How many s, p, d and f electrons does Th⁶¹⁺ have?

Th⁶¹⁺ (copper-like thorium) has 29 electrons and a fixed nucleus, with H = Σᵢ(−½∇ᵢ² − 90/rᵢ) + W (continuum, nonrelativistic, atomic units), where W sums 1/rᵢⱼ over 406 pairs. Let n count the electrons with orbital angular momentum l. Bound ⟨n⟩ in an exact ground state, of energy E.

Bounds are rounded outwards (lower ones down, upper ones up). The gap and percentages come from the printed numbers.

The Hartree–Fock determinant [Ar] 3d¹⁰ 4s ²S gives E ≤ −21233. So for any number t, a lower bound L on H + tn gives, in the ground state, t⟨n⟩ ≥ L − E ≥ L + 21233. Smearing the 29 electrons to Gaussians of width s lowers their repulsion, and their difference from a screening charge (charges q shaped like exp(−r²/a²)) has a positive Coulomb energy. Dropping that square gives Onsager's inequality W ≥ Σᵢu(rᵢ) − D, with u(r) = maxₛ[Σq erf(r/√(a² + s²))/r − 1/(√(2π)s)] and D = ΣΣqq′/√(π(a² + a′²)). That leaves independent electrons, whose lowest levels we add up. At t = 0, (q, a) = (1.6, 0.016), (4.9, 0.043), (11.1, 0.1), (11.3, 0.17) gives D ≤ 3225.67 (the unrounded sum of self-energies near 63.8, 223, 492, 300 and cross terms near 193, 198, 119, 564, 356, 718). At a few radii, with one term for each Gaussian and the smeared electron's self-energy last, adding the terms as rounded:

r | best s | u(r) | screened charge 90 − ru
0.01 | 0.012 | 83 + 122 + 124 + 75 − 33 = 371 | 86.3
0.02 | 0.014 | 65 + 115 + 122 + 74 − 28 = 348 | 83.0
0.05 | 0.023 | 31.6 + 83.6 + 113.1 + 72.3 − 17.3 = 283.3 | 75.8
0.1 | 0.038 | 16.0 + 48.3 + 90.3 + 65.9 − 10.5 = 210.0 | 69.0
0.2 | 0.071 | 8.0 + 24.5 + 54.3 + 49.5 − 5.6 = 130.7 | 63.9
0.5 | 0.22 | 3.20 + 9.78 + 22.12 + 22.35 − 1.81 = 55.64 | 62.2

Lower bounds on the filled levels of −½∇² − 90/r + u are 1s² −3695.00, 2s² −754.62, 2p⁶ −736.62, 3s² −283.11, 3p⁶ −274.52, 3d¹⁰ −258.50, 4s −146.19, so E ≥ −18263.49 − 3225.67 ≥ −21490. That gap, 257 or 1.2% of the upper bound's size, gets divided by t, so t can't be small, while a large t distorts the atom.

The term tn shifts every level of one l by t, so t > 0 bounds the count from below and t < 0 from above. Each time the screening is refitted and the levels are refilled. An l that the determinant leaves empty is only lowered. The table has the best t of a round series, and, if that gives information, a smaller and a larger one.

l | t | L | count
s | 70 | −21066 | ≥ 2.3
s | 150 | −20602 | ≥ 4.2
s | 300 | −20002 | ≥ 4.1
s | −70 | −21980 | ≤ 10.7
s | −150 | −22576 | ≤ 9.0
s | −300 | −24454 | ≤ 10.8
p | 70 | −20650 | ≥ 8.3
p | 150 | −19748 | ≥ 9.9
p | 300 | −18848 | ≥ 7.9
p | −50 | −22136 | ≤ 18.1
p | −100 | −22786 | ≤ 15.6
p | −200 | −24535 | ≤ 16.6
d | 50 | −20990 | ≥ 4.8
d | 100 | −20490 | ≥ 7.4
d | 200 | −20206 | ≥ 5.1
d | −70 | −22249 | ≤ 14.6
d | −150 | −23177 | ≤ 13.0
d | −300 | −26020 | ≤ 16.0
f | −50 | −21521 | ≤ 5.8
f | −100 | −21571 | ≤ 3.4
f | −200 | −22423 | ≤ 6.0

With the s levels raised by 150, (q, a) = (1.6, 0.016), (5.4, 0.045), (14.7, 0.11), (7.2, 0.23) gives D ≤ 3104.52 and, per electron, the lower bounds 1s² −3551.61, 2p⁶ −741.94, 2s² −609.71, 3p⁶ −278.02, 3d¹⁰ −262.38, 4p³ −143.67, so H + tn ≥ −17497.21 − 3104.52 ≥ −20602. Compared with t = 0, the filling has 3 more in 4p, with 2 fewer in 3s and 1 fewer in 4s. Hence the s count is ≥ (−20602 + 21233)/150 ≥ 4.2.

With the p levels raised by 150, (q, a) = (1.6, 0.016), (5.2, 0.046), (11.9, 0.1), (10.2, 0.25) gives D ≤ 2886.18 and, per electron, the lower bounds 1s² −3714.34, 2s² −769.68, 2p⁶ −602.40, 3s² −292.38, 3d¹⁰ −269.61, 4s² −149.77, 4d⁵ −139.61, so H + tn ≥ −16860.89 − 2886.18 ≥ −19748. Compared with t = 0, the filling has 1 more in 4s and 5 more in 4d, with 6 fewer in 3p. Hence the p count is ≥ (−19748 + 21233)/150 ≥ 9.9.

With the d levels raised by 100, (q, a) = (1.4, 0.015), (5, 0.042), (11.2, 0.1), (11.2, 0.17) gives D ≤ 3201.26 and, per electron, the lower bounds 1s² −3697.11, 2s² −755.61, 2p⁶ −737.76, 3s² −283.68, 3p⁶ −275.13, 3d¹⁰ −159.13, 4s −146.54, so H + tn ≥ −17287.98 − 3201.26 ≥ −20490. The filling is that of t = 0. Hence the d count is ≥ (−20490 + 21233)/100 ≥ 7.4.

Taking the best rows, and that each count lies between 0 and 29:

l | determinant | certified
s | 2 + 2 + 2 + 1 | 4.2 to 9.0
p | 6 + 6 | 9.9 to 15.6
d | 10 | 7.4 to 13.0
f | 0 | 0.0 to 3.4

The lower bounds account for 21.5 of the 29 electrons, or 74%. The table shows a positive mean count for s, p and d, and leaves that open for f.